Randomly cut springs in a harmonic simple orthorhombic lattice: the zero-point energy

Atoms of mass 1 on the infinite simple orthorhombic lattice have one displacement x each. A site has 2 a-axis bonds, 2 b-axis bonds and 2 c-axis bonds. A bond costs ½K(x_i − x_j)², with K = 1 (a-axis), 2 (b-axis) and 3 (c-axis). Independently, with probability 1/2, each a-axis bond is removed.
Bound the quantum ground-state energy per atom, e, with ħ = 1.

Bounds and ranges, including those in percent, are rounded outwards (lower ends down, upper ends up). Gaps and other percentages come from the printed bounds.

Let ξ = 1 or 0 be the factor on an a-axis bond's stiffness, so that ξ_k = ⟨ξᵏ⟩ = 1/2 for every k ≥ 1. With D the force-constant matrix in mass-weighted coordinates, e = ½ tr √D per atom. This is 1.68053 to 1.68061 if every ξ = 1, and 1.51218 to 1.51255 if every ξ = 0. It is jointly concave in the ξ's and, as a trace norm, jointly convex in their square roots. By Jensen's inequality, the uniform crystal with ξ = 1/2 gives e ≤ 1.6018, and that with ξ = 1/4 = ⟨√ξ⟩² gives e ≥ 1.5588. Raising one ξ lowers D^(−1/2), and with it the slope of e in any other, so e is also concave in the probability. Two pure domains thus give e ≥ 1/2 × 1.68053 + 1/2 × 1.51218 ≥ 1.5963.

At most μ₀ = 1 mode per atom can have ω > 0. The moments μ_k = tr Dᵏ per atom are sums over closed walks on the springs. Staying on one has the weight K(1/m_i + 1/m_j), and stepping to another at the same atom ±K/m. Using one a-axis bond j times brings a factor ξ_j:
μ₁ = 10 + 2ξ₁ = 11
μ₂ = 126 + 40ξ₁ + 4ξ₂ + 2ξ₁² = 297/2
μ₃ = 1780 + 756ξ₁ + 120ξ₂ + 60ξ₁² + 8ξ₃ + 12ξ₁ξ₂ = 2240
μ₄ = 27046 + 14240ξ₁ + 2816ξ₂ + 1720ξ₁² + 320ξ₃ + 480ξ₁ξ₂ + 16ξ₄ + 32ξ₁ξ₃ + 18ξ₂² + 4ξ₁²ξ₂ = 36305

Now 2e sums ω over the modes, and μ_k sums ω²ᵏ. By Hölder's inequality, e ≤ ½√(μ₀μ₁) ≤ 1.6584 and e ≥ ½√(μ₁³/μ₂) ≥ 1.4969. Polynomials that are nonnegative for ω ≥ 0 and have no odd power beyond ω, summed over the modes, do better:
(ω − 2)²(ω − 4)²(ω² + 12ω + 44) = ω⁶ − 48ω⁴ + 1200ω² − 3456ω + 2816 ≥ 0, so 6912e ≤ 2816μ₀ + 1200μ₁ − 48μ₂ + μ₃, or e ≤ 1.6100.
ω(ω − 3)²(ω − 4)²(61ω³ + 854ω² + 4309ω + 8232) = 61ω⁸ − 3194ω⁶ + 64621ω⁴ − 762480ω² + 1185408ω ≥ 0, so 2370816e ≥ 762480μ₁ − 64621μ₂ + 3194μ₃ − 61μ₄, or e ≥ 1.5737.

Such polynomials with n double roots need the moments up to μ_2n, and the best roots are Gauss nodes. The moments are exact, from an expansion in the fluctuations of ξ with the listed number of terms.
n | μ_2n/μ_(2n−1) | terms | e ≥ | e ≤ | gap/upper bound | seconds from n − 1 to n
2 | 16.2 | 76 | 1.575 | 1.608 | 2.1% | 0.003
3 | 17.7 | 448 | 1.5910 | 1.6015 | 0.66% | 0.005
4 | 18.6 | 2484 | 1.5958 | 1.6001 | 0.27% | 0.01
5 | 19.2 | 13372 | 1.59759 | 1.59964 | 0.13% | 0.06
6 | 19.7 | 70904 | 1.59835 | 1.59946 | 0.069% | 0.4
8 | 20.3 | 1941894 | 1.59891 | 1.59933 | 0.026% | 17
In all, 1.59891 ≤ e ≤ 1.59933.

The random mixture lies 0.14% to 0.19% above two pure domains. At other probabilities, with n = 7:
probability | μ₁ | μ₂ | e ≥ | e ≤ | excess over domains
0.1 | 11.8 | 167.22 | 1.66420 | 1.66473 | 0.02% to 0.07%
0.25 | 11.5 | 160.125 | 1.63996 | 1.64053 | 0.08% to 0.13%
0.75 | 10.5 | 137.125 | 1.55613 | 1.55700 | 0.10% to 0.18%
0.9 | 10.2 | 130.42 | 1.52960 | 1.53078 | 0.01% to 0.12%